Bounds on the spread of a π₁ hole in 1-methylimidazole

1-Methylimidazole, C₄H₆N₂, has the SMILES Cn1ccnc1, whose order numbers its heavy atoms. Its heavy atoms are held planar, with these (x, y, z) in Å and their images under x → −x: C1 (0, 0.21, 1.68), N2 (0, 0.10, 0.23), C3 (0, −1.06, −0.52), C4 (0, −0.66, −1.83), N5 (0, 0.72, −1.92), C6 (0, 1.14, −0.67), H on C1 (−0.89, 0.74, 2.03), H on C1 (0, −0.79, 2.11). The other hydrogens lie on the outer bisectors, with C–H = 1.09 Å. π means odd in x. Ĥ is the Coulomb Hamiltonian of 8 π electrons (36 more are frozen) in 7 orbitals: π₁² π₂² π₃² π₄² of Hartree–Fock (RHF) in cc-pVDZ, and the 3 virtual π combinations closest to the STO-3G space. Its rounded integrals define a finite-basis problem, not the continuum one. Energies are in eV, with totals counted from E(RHF) = −263.864 Eh. The Fock levels are π₁ −17.54 (33% on C1), π₂ −14.83 (20% on H), π₃ −10.23 (40% on N5), π₄ −8.45 (36% on C3), π₅ 7.50 (39% on C6), π₆ 9.46 (42% on C4) and π₇ 16.92 (50% on H). Percentages are uncertified weights of orbitals on atoms (all H together) and, below, of vectors in excitations i → a of the RHF determinant (only the largest are listed).

ψ is the lowest of 490 ¹A′ states (in Cs). An electron is suddenly removed from π₁. Bound the probability F(t) that the ion is left less than t above ψ, from k Lanczos steps on the normalized hole state. Their diagonal and off-diagonal elements a_k and b_k are fixed by its first 2k energy moments (ψ comes from an untimed, verified diagonalization). Bounds are rounded outwards. Widths are taken from the printed bounds; other table entries, intermediate steps and diagnostics use unrounded values.

The π₁ spin orbital has occupation 0.9942, and its hole spreads over 784 ²A″ states with mean a₁ = 17.683, against Koopmans' 17.54. The variance, b₁² = 3.312², is 29% π₁ π₃ → π₅, 12% π₃² → π₅ and 9.2% π₁ π₂ → π₇. By Cantelli, F(14) ≤ 3.312²/(3.312² + 3.683²) ≈ 0.448 and F(26) ≥ 8.317²/(3.312² + 8.317²) ≈ 0.863.

With a₂ = 30.195 and b₂ = 9.609, the orthonormal polynomials at t = 20 are p₁ = 2.317/3.312 = 0.6996 and p₂ = (−10.195×0.6996 − 3.312)/9.609 = −1.0869. So a line at 20 can hold at most 1/(1 + 0.6996² + 1.0869²) ≈ 0.375. It does so when the Lanczos matrix is extended to 3×3 with the diagonal element 20 − 9.609×0.6996/(−1.0869) ≈ 26.2, which gives the rounded weights 0.6100 at 15.7, 0.3744 at 20 and 0.0156 at 38.3. By the Chebyshev–Markov–Stieltjes inequalities, its weight below t, without and with that line, encloses the true one: F(20) is in [0.609, 0.985]. No gap is needed.

The chain goes on with (a, b) = (32.5, 14.0), (41.1, 16.1), …, and 32 steps take 8 ms. The table bounds F(t), and its last row the most that any cell of a fine partition of the energy axis can hold:
t | k = 1 | k = 2 | k = 4 | k = 8 | k = 16 | k = 32
14 | [0, 0.448] | [0, 0.219] | [0, 0.148] | [0, 0.118] | [0.008, 0.081] | [0.051, 0.052]
16 | [0, 0.795] | [0, 0.704] | [0, 0.685] | [0.011, 0.573] | [0.036, 0.403] | [0.051, 0.106]
17 | [0, 0.960] | [0, 0.957] | [0.044, 0.908] | [0.072, 0.876] | [0.141, 0.824] | [0.466, 0.746]
18 | [0.009, 1] | [0.161, 0.978] | [0.263, 0.960] | [0.357, 0.940] | [0.532, 0.889] | [0.702, 0.783]
19 | [0.136, 1] | [0.429, 0.982] | [0.489, 0.974] | [0.601, 0.958] | [0.696, 0.933] | [0.744, 0.863]
20 | [0.328, 1] | [0.609, 0.985] | [0.645, 0.979] | [0.739, 0.967] | [0.789, 0.957] | [0.873, 0.943]
22 | [0.629, 1] | [0.781, 0.990] | [0.814, 0.984] | [0.868, 0.974] | [0.909, 0.966] | [0.936, 0.952]
26 | [0.863, 1] | [0.890, 0.998] | [0.925, 0.991] | [0.942, 0.985] | [0.954, 0.977] | [0.962, 0.970]
any one line | ≤ 1 | ≤ 0.97 | ≤ 0.87 | ≤ 0.81 | ≤ 0.72 | ≤ 0.56

Diagonalization (uncertified) finds the main lines 0.084 at 16.08 (54% π₄² → π₅), 0.51 at 16.62 (47% π₁ hole), 0.085 at 17.76 (45% π₃ π₄ → π₅) and 0.16 at 19.51 (24% π₃ π₄ → π₆). The widest interval left, at t = 17, is 0.38 eV from the line at 16.62. By k = 32, at least 44% of the π₁ hole is provably outside its strongest line.

For each hole, the same bounds on F at a window's two ends bound the weight in it:
hole | occupation | a₁ | b₁ | k | heaviest Ritz line | window | weight in it
π₁ | 0.994 | 17.68 | 3.31 | 32 | 0.533 at 16.67 | 15 to 19 | [0.691, 0.812]
π₂ | 0.989 | 15.09 | 3.08 | 32 | 0.632 at 13.28 | 11 to 15 | [0.632, 0.633]
π₃ | 0.982 | 10.64 | 4.10 | 32 | 0.912 at 9.50 | 8 to 12 | [0.914, 0.915]
π₄ | 0.971 | 9.07 | 2.84 | 32 | 0.939 at 8.41 | 6 to 10 | [0.940, 0.941]